Seven quantum particles joined as a network of 11 bonds: bounds from springs

Seven distinguishable particles of mass 1, except that number 5 has mass 4, move in the one-dimensional continuum at zero total momentum. They are bonded along 12, 15, 23, 25, 26, 34, 45, 46, 47, 57, 67, and H = Σpᵢ²/2mᵢ + Σ_bonds v(r), with ħ = 1. Bound the ground-state energy E for v = ln r and v = r^(3/2).

Bounds are rounded outwards (lower ones down, upper ones up), and the constants in their formulas in the safe direction. Percentages come from the printed numbers.

If the kinetic energy is at least Σap², with each p conjugate to its bond, then E is at least the sum of the lowest levels e(a) of ap² + v. The naive split divides each particle's 1/2m equally among its bonds. Any springs kr²/2 on the bonds give a split that wastes nothing: if their ground state has ⟨r²⟩ = (1/2)D on a bond, then a = kD²/2 and p = Σₗ⟨rₗ·r⟩pₗ/⟨r²⟩ (optimized Hall–Post). In the tables D, a and e are rounded down in turn, and sums count each bond of a row. For k = 1 the normal modes' z = ω² solve 4z⁶ − 76z⁵ + 572z⁴ − 2173z³ + 4382z² − 4449z + 1780 = 0, and are 1.27, 1.72, 2.16, 3.65, 4.63, 5.57, so Σω = ΣD ≈ 10.33.
bonds | naive a | D | a
12 | 1/4 + 1/8 = 3/8 | 1.07258 | 0.57521
15 | 1/4 + 1/32 = 9/32 | 0.86840 | 0.37705
23 | 1/8 + 1/4 = 3/8 | 1.09156 | 0.59575
25 | 1/8 + 1/32 = 5/32 | 0.71709 | 0.25710
26 | 1/8 + 1/6 = 7/24 | 1.01761 | 0.51776
34 | 1/4 + 1/8 = 3/8 | 1.09245 | 0.59672
45 | 1/8 + 1/32 = 5/32 | 0.72817 | 0.26511
46 | 1/8 + 1/6 = 7/24 | 0.97499 | 0.47530
47 | 1/8 + 1/6 = 7/24 | 0.96534 | 0.46594
57 | 1/32 + 1/6 = 19/96 | 0.78399 | 0.30732
67 | 1/6 + 1/6 = 1/3 | 1.01895 | 0.51912

For v = ln r, scaling gives e(a) ≥ −0.529838 + (ln a)/2. The best springs obey k ∝ 1/D, solved by iteration (0.06 s) and rounded.
bond | naive e | e at k = 1 | tuned k | D | a | e
12 | −1.0203 | −0.8064 | 0.61 | 1.2942 | 0.5108 | −0.8658
15 | −1.1641 | −1.0176 | 0.79 | 1.0038 | 0.3980 | −0.9905
23 | −1.0203 | −0.7889 | 0.56 | 1.4074 | 0.5546 | −0.8246
25 | −1.4580 | −1.2090 | 1 | 0.7959 | 0.3167 | −1.1048
26 | −1.1460 | −0.8590 | 0.64 | 1.2361 | 0.4889 | −0.8877
34 | −1.0203 | −0.7880 | 0.57 | 1.3997 | 0.5583 | −0.8213
45 | −1.4580 | −1.1937 | 1 | 0.7928 | 0.3142 | −1.1088
46 | −1.1460 | −0.9018 | 0.67 | 1.1766 | 0.4637 | −0.9141
47 | −1.1460 | −0.9117 | 0.71 | 1.1162 | 0.4422 | −0.9379
57 | −1.3398 | −1.1198 | 0.92 | 0.8580 | 0.3386 | −1.0714
67 | −1.0792 | −0.8577 | 0.65 | 1.2271 | 0.4893 | −0.8873
Summing over bonds gives E ≥ −12.9980 (naive), −10.4536 (k = 1) and −10.4142 (tuned k). Parabolas α + 6.37 kr²/2 that touch v lie above it, so envelope theory gives Σα + (1/2)Σω ≤ −13.8961 + 4.3583 × √6.37, and E ≤ −2.8962. A Gaussian with variances sD has ⟨H⟩ ≤ 1.0896/s + 5.5 ln s − 6.4791, so E ≤ −9.8832 at s = 0.198. Write it as exp(−ρ²/4s). Any function of this hyperradius ρ sees at most −0.72640∇² + 11 ln ρ − 15.366 in 6 dimensions, the operator that reproduces those terms, so E ≤ −10.0244.
Thus −10.4142 ≤ E ≤ −10.0244. Relative to ⟨T⟩ = 5.5, the three splits fall short by 54%, 7.8% and 7.1%, and the envelope misses by 130%. Tuning the springs closes 9% of the gap left at k = 1.

For v = r^(3/2), scaling gives e(a) ≥ 1.00118 a^(3/7). The best springs obey k ∝ 1/D^(1/4), solved by iteration (0.06 s) and rounded.
bond | naive e | e at k = 1 | tuned k | D | a | e
12 | 0.6575 | 0.78991 | 0.9 | 1.11759 | 0.56205 | 0.78211
15 | 0.5813 | 0.65912 | 0.95 | 0.89595 | 0.38129 | 0.66229
23 | 0.6575 | 0.80188 | 0.89 | 1.14995 | 0.58846 | 0.79766
25 | 0.4518 | 0.55936 | 1 | 0.73384 | 0.26926 | 0.57055
26 | 0.5904 | 0.75508 | 0.91 | 1.06106 | 0.51226 | 0.75163
34 | 0.6575 | 0.80244 | 0.89 | 1.15007 | 0.58858 | 0.79773
45 | 0.4518 | 0.56677 | 1 | 0.74199 | 0.27527 | 0.57598
46 | 0.5904 | 0.72789 | 0.92 | 1.01483 | 0.47374 | 0.72687
47 | 0.5904 | 0.72171 | 0.93 | 0.99671 | 0.46194 | 0.71905
57 | 0.5000 | 0.60382 | 0.98 | 0.80007 | 0.31365 | 0.60912
67 | 0.6252 | 0.75593 | 0.91 | 1.06102 | 0.51222 | 0.75161
Summing over bonds gives E ≥ 6.3538 (naive), 7.74391 (k = 1) and 7.74460 (tuned k). Parabolas α + 2.12 kr²/2 that touch v lie above it, so envelope theory gives Σα + (1/2)Σω ≤ 1.2061 + 4.9779 × √2.12, and E ≤ 8.4541. A Gaussian with variances sD has ⟨H⟩ ≤ 1.24446/s + 9.25982 s^(3/4), so E ≤ 7.7560 at s = 0.374. Functions of its hyperradius see at most −0.829640∇² + 2.48969 ρ^(3/2) in 6 dimensions, so E ≤ 7.7522.
Thus 7.74460 ≤ E ≤ 7.7522. Relative to the best upper bound, the three splits fall short by 18%, 0.11% and 0.098%, and the envelope misses by 9.1%. Tuning the springs closes 8% of the gap left at k = 1.